Two-electron density-matrix bounds for triplet difluorocarbene (CF₂), (6e, 6o)

The model geometry, chosen for the triplet, is C2v, with these bond lengths in Å: each C–F 1.31. Angle: F1–C–F2 120°. H is the Coulomb Hamiltonian of 6 electrons in the 6 natural orbitals of a ³B₁ CASSCF/cc-pVDZ solution, with 9 inner orbitals (4 a₁, 1 a₂, 1 b₁, 3 b₂) kept full. This finite model is defined by its integrals in double precision, and its lower bounds say nothing about the continuum.

Orbitals (C2v labels; main atomic weights):
1 (a₁): σ(C–F); F 2p 64%, C 2s 28%
2 (b₂): σ(C–F); F 2p 71%, C 2p 25%
3 (a₁): on C; C 2p 45%, C 2s 43%
4 (b₁): C 2pπ
5 (a₁): σ*(C–F); C 2p 35%, C 2s 24%, F 2p 24%, non-valence 10%
6 (b₂): σ*(C–F); C 2p 56%, F 2p 19%, non-valence 16%

The determinant Φ with occupations |221100⟩ and unpaired spins up lies at −236.6172 hartree. E is H's lowest triplet eigenvalue, in millihartree (mEh) from there, and −E will be called the correlation energy. How closely does each positivity condition bound E, and what does it forbid?

Energy bounds are rounded outwards (lower ones down, upper ones up). The gaps and percentages that follow come from the printed numbers, and are rounded down where marked ≥.

⟨H⟩ is linear in the one- and two-electron density matrices (the moments), so its minimum under conditions that every state obeys is a lower bound, here certified in interval arithmetic. The minimizing moments are called the optimum. With annihilators a, occupations n = a†a and their total N, ⟨B†B⟩ ≥ 0 for any linear combination B of monomials aa (D), a†a† (Q) or a†a (G). For aaa (T1) or a†aa (T2), the three-electron terms cancel in ⟨B†B + BB†⟩ ≥ 0. With S_z = S = 1, the sum rules are ⟨X(N↑ − 4)⟩ = ⟨X(N↓ − 2)⟩ = ⟨XS₊⟩ = 0 for X = 1 or a†a. They fix 6 ↑↑, 8 ↑↓ and 1 ↓↓ electron pairs, and 1, 8 and 6 hole pairs. The 314 distinct moments fill blocks of these sizes.
operators | A₁ | A₂ | B₁ | B₂
D, Q, ΔS_z = 0 | 14 | 4 | 6 | 12
D, Q, ΔS_z = ±1 | 4 | 2 | 3 | 6
G, ΔS_z = 0 | 28 | 8 | 12 | 24
G, ΔS_z = ±1 | 14 | 4 | 6 | 12
T1, ΔS_z = ±1/2 | 27 | 18 | 17 | 28
T1, ΔS_z = ±3/2 | 4 | 6 | 4 | 6
T2, ΔS_z = ±1/2 | 99 | 54 | 57 | 96
T2, ΔS_z = ±3/2 | 27 | 18 | 17 | 28

H couples Φ by V = 204 mEh to a function with occupations |111111⟩ that lies Δ = 3028 above it, so those two alone reach about Δ/2 − √(V² + Δ²/4) = −14. Full CI (51 ³B₁ functions) gives a state Ψ with the leading weights |221100⟩ 0.979, |111111⟩ 0.0069, |021120⟩ 0.0027, |201120⟩ 0.0025, |201102⟩ 0.0025, |112101⟩ 0.0012 and occupations 1.982, 1.979, 1.001, 1.000, 0.022, 0.016. Ψ proves E ≤ −47.5427 and is numerically exact, so a lower bound's gap to that is its own slack. Among cheaper upper bounds, CISD (32 functions) gives −47.02 and CISDT (48 functions) gives −47.15, with excitations counted by orbital occupations.

In the ladder, Pauli caps each spin orbital at one electron. An eigenvalue is the least value of a condition's mean square over B with coefficients of norm 1, and the last column has those below −10⁻⁵ of the next two conditions, at each optimum.
conditions | E ≥ | gap | gap over −E | seconds | eigenvalues
D | −3366 | 3318.4573 | 6980% | 0.04 | Q −2.0, G −6.5
D+Pauli | −1419 | 1371.4573 | 2885% | 0.03 | Q −0.99, G −3.3
DQ | −78.8 | 31.2573 | 66% | 0.05 | G −0.085, T1 −0.036
DG | −49.294 | 1.7513 | 3.7% | 0.07 | Q −0.0053, T1 −0.0058
DQG | −48.632 | 1.0893 | 2.3% | 0.09 | T1 −0.0012, T2 −0.0018
DQG+T1 | −47.6062 | 0.0635 | 0.13% | 0.2 | T2 −0.00007
DQG+T2 | −47.5445 | 0.0018 | 0.0038% | 0.7 | –
DQG+T1+T2 | −47.5442 | 0.0015 | 0.0032% | 0.8 | –

D alone lets orbital 2 [σ(C–F)] hold 2.98 electrons, and Pauli closes 59% of the D gap.

The D+Pauli optimum violates Q, for example on orbitals 1, 2 [σ(C–F)]. Take B₁ = a†₂↑a†₂↓ and B₂ = a†₁↑a†₁↓.
rounded mean of | Ψ | D+Pauli
B₁†B₁ = (1−n₂↑)(1−n₂↓) = 1 − n₂↑ − n₂↓ + n₂↑n₂↓ | 0.006 | 0.505
B₂†B₂ = (1−n₁↑)(1−n₁↓) = 1 − n₁↑ − n₁↓ + n₁↑n₁↓ | 0.004 | 0.479
B₁†B₂ = a₂↓a₂↑a†₁↑a†₁↓ = a†₁↑a†₁↓a₂↓a₂↑ | 0.005 | −1.434
For B = B₁ + B₂, the last column gives ⟨B†B⟩ = 0.505 + 0.479 − 2×1.434 = −1.884, against 0.020 in Ψ. In all, Q closes 98% of the D+Pauli gap. Imposing this 2×2 block alone gives E ≥ −1099, or 24% of the gain from Q. All of Q on these 2 orbitals gives E ≥ −739, or 51% of that gain.

The DQ optimum violates G, for example on orbital 4 [C 2pπ]. For B = a†₄↑a₄↓, B†B = (1−n₄↑)n₄↓ = n₄↓ − n₄↑n₄↓ has the mean 0.001 in Ψ, but −0.009 in that optimum. In all, G closes 97% of the DQ gap. Imposing this inequality alone gives E ≥ −78.0, or 2.7% of the gain from G.

The DG optimum violates Q, for example on orbitals 1 [σ(C–F)] and 5 [σ*(C–F)]. Take B₁ = a†₅↑a†₅↓ and B₂ = a†₁↑a†₁↓.
rounded mean of | Ψ | DG
B₁†B₁ = (1−n₅↑)(1−n₅↓) = 1 − n₅↑ − n₅↓ + n₅↑n₅↓ | 0.9840 | 0.9848
B₂†B₂ = (1−n₁↑)(1−n₁↓) = 1 − n₁↑ − n₁↓ + n₁↑n₁↓ | 0.0039 | 0.0031
B₁†B₂ = a₅↓a₅↑a†₁↑a†₁↓ = a†₁↑a†₁↓a₅↓a₅↑ | −0.0514 | −0.0631
In the last column the cross term's size exceeds the Cauchy–Schwarz limit √(0.9848×0.0031) = 0.0553. For B = B₁ + 12B₂, ⟨B†B⟩ = 0.9848 + 144×0.0031 − 24×0.0631 = −0.0832, against 0.3120 in Ψ. In all, Q closes 38% of the DG gap. Imposing this 2×2 block alone gives E ≥ −49.280, or 2.1% of the gain from Q. All of Q on these 2 orbitals gives E ≥ −49.274, or 3.0% of that gain.

The DQG optimum violates T1, for example on orbitals 1, 2 [σ(C–F)], 3 [on C] and 5 [σ*(C–F)]. Take B₁ = a₅↓a₂↓a₂↑, B₂ = a₅↓a₁↓a₁↑ and B₃ = a₅↓a₃↑a₁↓ (braces are anticommutators).
rounded mean of | Ψ | DQG
{B₁†, B₁} = n₂↑n₂↓n₅↓ + (1−n₂↑)(1−n₂↓)(1−n₅↓) = 1 − n₂↑ − n₂↓ − n₅↓ + n₂↑n₂↓ + n₂↑n₅↓ + n₂↓n₅↓ | 0.00652 | 0.00744
{B₂†, B₂} = n₁↑n₁↓n₅↓ + (1−n₁↑)(1−n₁↓)(1−n₅↓) | 0.00425 | 0.00336
{B₃†, B₃} = n₁↓n₃↑n₅↓ + (1−n₁↓)(1−n₃↑)(1−n₅↓) | 0.00428 | 0.00316
{B₁†, B₂} = [n₅↓ + (1−n₅↓)]a†₂↑a†₂↓a₁↓a₁↑ = a†₂↑a†₂↓a₁↓a₁↑ | 0.00457 | 0.00479
{B₁†, B₃} = [n₅↓ + (1−n₅↓)]a†₂↑a†₂↓a₃↑a₁↓ = a†₂↑a†₂↓a₃↑a₁↓ | −0.00192 | −0.00177
{B₂†, B₃} = −[n₁↓n₅↓ − (1−n₁↓)(1−n₅↓)]a†₁↑a₃↑ = (1 − n₁↓ − n₅↓)a†₁↑a₃↑ | 0.00036 | 0.00103
For B = B₁ − 2B₂ + B₃, the last column gives ⟨B†B + BB†⟩ = 0.00744 + 4×0.00336 + 0.00316 − 4×0.00479 − 2×0.00177 − 4×0.00103 = −0.00278, against 0.00424 in Ψ. In all, T1 closes 94% of the DQG gap. Imposing this 3×3 block alone gives E ≥ −48.568, or 6.2% of the gain from T1. All of T1 on these 4 orbitals gives E ≥ −48.426, or 20% of that gain.

The DQG optimum violates T2, for example on orbitals 1, 2 [σ(C–F)], 4 [C 2pπ] and 5, 6 [σ*(C–F)]. Take B₁ = a†₄↑a₅↓a₄↓, B₂ = a†₆↑a₅↓a₂↓ and B₃ = a†₅↑a₅↓a₁↓.
rounded mean of | Ψ | DQG
{B₁†, B₁} = (1−n₄↑)n₄↓n₅↓ + n₄↑(1−n₄↓)(1−n₅↓) = n₄↑ − n₄↑n₄↓ − n₄↑n₅↓ + n₄↓n₅↓ | 0.98930 | 0.98959
{B₂†, B₂} = n₂↓n₅↓(1−n₆↑) + (1−n₂↓)(1−n₅↓)n₆↑ | 0.00631 | 0.00687
{B₃†, B₃} = n₁↓(1−n₅↑)n₅↓ + (1−n₁↓)n₅↑(1−n₅↓) | 0.00488 | 0.00465
{B₁†, B₂} = −[n₅↓ + (1−n₅↓)]a†₄↓a†₆↑a₄↑a₂↓ = −a†₄↓a†₆↑a₄↑a₂↓ | −0.01489 | −0.01146
{B₁†, B₃} = −[n₅↓ + (1−n₅↓)]a†₄↓a†₅↑a₄↑a₁↓ = −a†₄↓a†₅↑a₄↑a₁↓ | 0.02826 | 0.03278
{B₂†, B₃} = −[n₅↓ + (1−n₅↓)]a†₂↓a†₅↑a₆↑a₁↓ = −a†₂↓a†₅↑a₆↑a₁↓ | −0.00524 | −0.00554
For B = B₁ − 21B₂ − 28B₃, the last column gives ⟨B†B + BB†⟩ = 0.98959 + 441×0.00687 + 784×0.00465 + 42×0.01146 − 56×0.03278 − 1176×0.00554 = −0.20454, against 0.47851 in Ψ. In all, T2 closes 99.8% of the DQG gap. Imposing this 3×3 block alone gives E ≥ −48.623, or 0.8% of the gain from T2. All of T2 on these 5 orbitals gives E ≥ −48.348, or 26% of that gain.

The DQG+T1 optimum violates T2, for example on orbitals 3 [on C] and 4 [C 2pπ]. For B = a†₃↓a₄↓a₄↑, {B†, B} = (1−n₃↓)n₄↑n₄↓ + n₃↓(1−n₄↑)(1−n₄↓) = n₃↓ − n₃↓n₄↑ − n₃↓n₄↓ + n₄↑n₄↓ has the rounded mean 0.000000 in Ψ, but −0.000012 in that optimum. In all, T2 closes 98% of the DQG+T1 gap. Imposing this inequality alone gives E ≥ −47.6058, or 0.6% of the gain from T2. All of T2 on these 2 orbitals gives E ≥ −47.6058, or 0.6% of that gain.

The optima's moments, here and above, are uncertified. In this selection, n with no arrow counts both spins, and S is an orbital's spin.
rounded mean of | Ψ | DQG+T1+T2 | DQG+T1 | DQG | DQ
n₁ | 1.982 | 1.982 | 1.982 | 1.982 | 1.974
n₂ | 1.979 | 1.979 | 1.979 | 1.978 | 1.972
n₃ | 1.001 | 1.001 | 1.001 | 1.001 | 1.003
n₄ | 1.000 | 1.000 | 1.000 | 1.000 | 0.998
n₅ | 0.022 | 0.022 | 0.022 | 0.022 | 0.026
n₆ | 0.016 | 0.016 | 0.016 | 0.017 | 0.027
a†₅↑a†₅↓a₁↓a₁↑ | −0.051 | −0.051 | −0.051 | −0.060 | −0.084
a†₆↑a†₆↓a₂↓a₂↑ | −0.050 | −0.050 | −0.050 | −0.056 | −0.100
a†₅↑a†₅↓a₂↓a₂↑ | −0.050 | −0.050 | −0.050 | −0.047 | −0.051
S₃·S₄ | 0.248 | 0.248 | 0.248 | 0.247 | 0.247
S₁·S₂ | −0.006 | −0.006 | −0.006 | −0.005 | −0.004

So −47.5442 ≤ E ≤ −47.5427. CISD provably holds at least 47.02/48.632 ≥ 96.6% of the correlation energy by DQG, and 47.02/47.5442 ≥ 98.8% by DQG+T1+T2.